A band-filling lower bound for the Hubbard model on the anisotropic triangular lattice at n = 6/5

Spin-½ electrons move on an infinite two-dimensional lattice. The bond vectors, in the lattice basis, are of two types:
  α (sides): (1,0), (0,1), with t = 1
  β (one diagonal): (1,1), with t = 0.8
Each site has six bonds.

  H = −Σ_bonds t T_ij + Σ_sites U d_i,

with T_ij = Σ_σ (c†_iσ c_jσ + h.c.), n_i = n_i↑ + n_i↓ and d_i = n_i↑ n_i↓. Here U = 2. There are n = 6/5 electrons per site, and e is the ground-state energy per site. How well does Pauli's principle for the Hubbard operators bound e?

Bounds are rounded outwards (lower ones down, upper ones up), and a tiny safety margin can shift even round values. Gaps and percentages come from the printed numbers.

All sites are equivalent, so a ground state averaged over lattice symmetries and spin rotations has ⟨n_iσ⟩ = 3/5. Split c_σ into ξ_σ = c_σ(1 − n_−σ) and η_σ = c_σ n_−σ. Their mean anticommutators are 2/5 and 3/5, with no cross term. On a site Σ_σ η†η = 2d and ξ†η = 0, so for any μ and λ, H − μN is a quadratic form in (ξ, η). Each level ε of the hopping matrix gives it the block [[ε − μ, ε − λ], [ε − λ, ε − μ + 1]]. Since 0 ≤ A†A ≤ {A, A†} for any sum A of these operators, the matching block of occupations lies between 0 and diag(2/5, 3/5). Its least energy f is the sum of the negative eigenvalues of that diagonal matrix times the form's block. They solve E² − τE + D = 0, with τ the product's trace and D its determinant. With both spins,
  e ≥ 1.2μ + 2 avg f(ε),
where avg is the mean over the levels.

The band is ε = −2 cos k₁ − 2 cos k₂ − 1.6 cos(k₁ + k₂). Let w sum the products of t over the walks of j steps from the origin to each site. By j:
    1: 1 on (−1,0), (0,−1), (0,1), (1,0); 0.8 on (−1,−1), (1,1). Σw² = 5.28.
    2: 5.28 on (0,0); 2 on (−1,−1), (−1,1), (1,−1), (1,1); 1.6 on (−2,−1), (−1,−2), (−1,0), (0,−1), (0,1), (1,0), (1,2), (2,1); 1 on (−2,0), (0,−2), (0,2), (2,0); 0.64 on (−2,−2), (2,2). Σw² = 69.1776.
    3: 12.84 on 4 sites; 11.136 on (−1,−1), (1,1); 9.6 on (0,0); 4.92 on 4 sites; 4.8 on 8 sites; 3 on 4 sites; 2.4 on 4 sites; 1.92 on 4 sites; 1 on 4 sites; 0.512 on (−3,−3), (3,3). Σw² ≈ 1359.1.
    4: 69.1776 on (0,0); 47.04 on (−1,−1), (1,1); 44.544 on 4 sites; 39.36 on (−1,1), (1,−1); 34.944 on 4 sites; 27.52 on 4 sites; 22.9984 on (−2,−2), (2,2); 12.8 on 4 sites; 11.68 on 4 sites; 11.648 on 4 sites; 9.6 on 4 sites; 7.68 on (−3,−3), (3,3); 6 on (−2,2), (2,−2); 4 on 4 sites; 3.84 on 4 sites; 3.2 on 4 sites; 2.048 on 4 sites; 1 on 4 sites; 0.4096 on (−4,−4), (4,4). Σw² ≈ 31705.
The moment M_j = avg ε^j is (−1)^j w at the start, and M_2j = Σw². These and longer walks give M_1 = 0, M_2 = 5.28, M_3 = −9.6, M_4 = 69.1776, M_5 = −253.44, M_6 ≈ 1359.1, M_7 ≈ −6215.7 and M_8 ≈ 31705. Numbers marked ≈ are rounded from exact fractions, which the later steps use.

A site's |t| add up to 5.6, so x = ε/5.6 lies in [−1, 1], and any polynomial p(x) ≤ f there gives a bound. It suffices that p ≤ 0, p ≤ τ and p² − τp + D ≥ 0, which exact root isolation confirms. The mean of x^j is M_j/5.6^j, shown rounded where it is long.
  μ = 1.1, λ = 0.6: τ = ε − 0.5, D = −0.06, p = −3.266x² + 3.383x − 0.902, and 1.32 + 2(−0.902 − 3.266 × 33/196) gives e ≥ −1.5838.
  μ = 2, λ = 1.4: τ = ε − 1.4, D = −0.048ε + 0.0096, p = −3.014x⁴ − 5.118x³ − 2.537x² + 5.29x − 1.412, and 2.4 + 2(−1.412 − 2.537 × 33/196 − 5.118 × (−0.054665) − 3.014 × 0.070342) gives e ≥ −1.1428.
  μ = 2, λ = 1.4: τ = ε − 1.4, D = −0.048ε + 0.0096, p = 4.146x⁶ + 4.934x⁵ − 3.731x⁴ − 6.897x³ − 2.542x² + 5.433x − 1.404, and 2.4 + 2(−1.404 − 2.542 × 33/196 − 6.897 × (−0.054665) − 3.731 × 0.070342 + 4.934 × (−0.046019) + 4.146 × 0.044068) gives e ≥ −1.1236.
For the last, with each entry rounded from its exact value:
ε | τ | D | roots | f | p
−5.6 | −7.000 | 0.278 | −6.960, −0.040 | −7.000 | −7.001
−4.2 | −5.600 | 0.211 | −5.562, −0.038 | −5.600 | −5.612
−2.8 | −4.200 | 0.144 | −4.165, −0.035 | −4.200 | −4.216
−1.4 | −2.800 | 0.077 | −2.772, −0.028 | −2.800 | −2.832
0 | −1.400 | 0.010 | −1.393, −0.007 | −1.400 | −1.404
1.4 | 0 | −0.058 | −0.240, 0.240 | −0.240 | −0.321
2.8 | 1.400 | −0.125 | −0.084, 1.484 | −0.084 | −0.199
4.2 | 2.800 | −0.192 | −0.067, 2.867 | −0.067 | −0.941
5.6 | 4.200 | −0.259 | −0.061, 4.261 | −0.061 | −0.061

Upper bounds come from trial states. Uncorrelated sites, filled at random so as to minimize just the on-site terms, have energy 0.4. A Hartree–Fock state with no appreciable local spins and about equal densities on all sites gives e ≤ −0.9250. Separate strips holding 5/6 of the bonds, in matrix-product states of bond dimension 50, give e ≤ −0.7563. A gap is the distance from a lower bound to −0.9250, relative to the energy 0.4 + 0.9250 = 1.3250 gained over the uncorrelated sites.

Higher degrees use longer walks:
highest degree allowed | μ | λ | lower bound | gap | seconds
2 | 1.1 | 0.6 | −1.5838 | 50% | 0.2
4 | 2 | 1.4 | −1.1428 | 16% | 0.3
6 | 2 | 1.4 | −1.1236 | 15% | 0.3
8 | 1.86 | 1.27 | −1.0969 | 13% | 0.3
12 | 1.86 | 1.32 | −1.0614 | 10% | 0.4
16 | 1.9 | 1.35 | −1.0568 | 9.9% | 0.7
24 | 1.88 | 1.34 | −1.0516 | 9.6% | 2

Bounding the two parts of H separately gives −1.6596 for the free band (at degree 24) and 0.4 for the on-site term, or −1.2596 together, a gap of 25%. The table's last row closes 62% of that. With λ = μ, so that no multiple of ξ†η = 0 is added to H − μ Σ c†c, degree 24 gives −1.2967 in place of −1.0516.

Anderson's bound instead spreads one cell of H − μN over equivalent terms of an operator h on the sites 00 01 02 10 11 12, numbered from 1, and takes its lowest level over all particle numbers. Sites are named by position, so 10 is the site at (1,0). The best weights, at μ = 2.76, round to
  h = −0.54(T_12 + T_56)/2 − 0.45(T_14 + T_36)/2 − 0.5(T_23 + T_45)/2 − 0.51 T_25 − 0.8(T_15 + T_26)/2 + 0.53(d_1 + d_6)/2 + 1.23(d_2 + d_5)/2 + 0.24(d_3 + d_4)/2 − 0.81(n_1 + n_6)/2 − 1.66(n_2 + n_5)/2 − 0.29(n_3 + n_4)/2.
With 0, 1, 2, … electrons the lowest levels are about 0.00, −1.76, −3.36, −3.99, −4.58, −4.66, −4.725, −4.737, −4.733, −4.53, −4.26, −3.95, −3.52. The proved minimum gives e ≥ −4.7369 + 2.76 × 1.2 = −1.4249. A separate certificate, not shown, has less rounded coefficients, and its own minimum over all particle numbers gives −1.4209.
Below, n varies, and new upper bounds are from mean-field states.
n | separate parts | degree 24 | cluster | upper bound
1 | −1.8696 | −1.4770 | −1.9200 | −1.3553
6/5 | −1.2596 | −1.0516 | −1.4209 | −0.9250
5/4 | −1.0919 | −0.9196 | −1.2810 | −0.7952
3/2 | −0.1817 | −0.1250 | −0.3403 | −0.0437
7/4 | 0.8467 | 0.8557 | 0.7874 | 0.8870
The cluster never beats the degree-24 bound here.

Result: −1.0516 ≤ e ≤ −0.9250, a gap of 9.6%. The lower bound comes from band filling at degree 24, by a separate certificate that is not shown.